Delsarte–Yudin bounds for 26 pure states on ℂP³ with the inverse-cube repulsion 1/r³

N = 26 pure states of a system with 4 levels act as classical particles. Unit vectors x and y have the distance r = √(1 − |⟨x,y⟩|²). The energy E sums 1/r³ over all 325 pairs, and E₀ is its minimum.

Bounds are rounded outwards (lower ones down, upper ones up). Gaps come from the printed bounds.

With t = |⟨x,y⟩|², a pair has f(t) = 1/(1 − t)^(3/2). The zonal polynomials of ℂP³ are P₁ = (4t − 1)/3, P₂ = (15t² − 10t + 1)/6, P₃ = (56t³ − 63t² + 18t − 1)/10, P₄ = (210t⁴ − 336t³ + 168t² − 28t + 1)/15, … By the addition theorem, each structure factor S_k = 1 + (1/13) Σ_pairs P_k(t) is a sum of squares. For h = Σ c_k P_k,
E = 338 c₀ − 13 h(1) + Σ_pairs (f − h) + 13 Σ_(k≥1) c_k S_k,
so E₀ ≥ 338 c₀ − 13 h(1) if h ≤ f and c₁, c₂, … ≥ 0.

Where should h touch f? The uniform moments are ⟨t^j⟩ = 1/4, 1/10, 1/20, … If S₁ to S_m vanished, a particle's 25 partners would have Σ t^j = 26⟨t^j⟩ − 1 = 11/2, 8/5, 3/10, … up to j = m. Rule m, the Gauss or Radau quadrature for these sums, puts w partners at each root t of a polynomial. As f's derivatives are nonnegative, its Hermite interpolant there is an h ≤ f. Each has c_k ≥ 0, and proves E₀ ≥ 13 Σ w f. The last column is the rule's own 1 + Σ w P_(m+1)(t), which no real configuration can make negative. All entries are calculated from the unrounded t and w.
m | polynomial | t (w) | f(t) | lower bound | S_(m+1)
1 | 50t − 11 | 0.220 (25) | 1.452 | 471.7 | −0.98
2 | t(55t − 16) | 0 (6.09), 0.291 (18.91) | 1.000, 1.675 | 490.83 | 0.93
At m = 3, 75t² + 10t − 7 has a root outside (0, 1). Rule 2 has S₄ = 1.8, S₅ = 0.30, S₆ = 1.3, S₇ = 1.0, S₈ = 1.0, and nothing negative up to k = 14, so by duality those degrees add nothing.

For an explicit h of degree 2, round the nodes to 0, 0.3, 0.3 (doubled where h is tangent). Calculated unrounded and shown to 4 decimals, f's divided differences are
order 0: 1, 1.7075, 1.7075
order 1: 2.3582, 3.6589
order 2: 4.3354
h = 1 + 2.3582t + 4.3354t(t − 0.3)
= 1 + 1.0576t + 4.3354t²
= 1.6979 + 2.9609 P₁ + 1.7342 P₂.
Here f − h = t(t − 0.3)² f⁽³⁾(ξ)/6 ≥ 0, h(1) = 6.393 and E₀ ≥ 490.7.

The best of 1000 numerical descents has, numerically, 15 kinds of site, with t from 9×10⁻⁵ to 0.369. Its verified energy gives 490.83 ≤ E₀ ≤ 492.96. Random positions average 650.0, so the correlation energy (the amount that the upper bound saves) is 157.0. Relative to the correlation energy, the gap is 14% at degree 1 and 1.4% at 2.

Of the remaining gap of 2.13, Σ (f − h) supplies 88.4% (all shares are uncertified, and from unrounded values). Here the trial's pairs are assigned to the relaxed optimum's nearest shell in t:
r | partners, relaxed | partners, trial | share of gap
0.842 | 18.9 | 17.77 | 47.1%
1.000 | 6.09 | 7.23 | 41.3%
The S_k supply 11.6%. Forbidding P_k at degree 2 adds the last column to the relative gap. A 0 means zero within the solvers' tolerance.
k | c_k | relaxed S_k | trial S_k | share of gap | loss
1 | 2.92 | 0 | 0.00016 | 0.3% | 106%
2 | 1.68 | 0 | 0.011 | 11.3% | 12%

No slack term can exceed the gap, so a ground state has every r ≥ 0.55 (by interval bounds on the last f − h; the trial's least is 0.794) and S₁ ≤ 2.13/(13c₁) ≤ 0.057.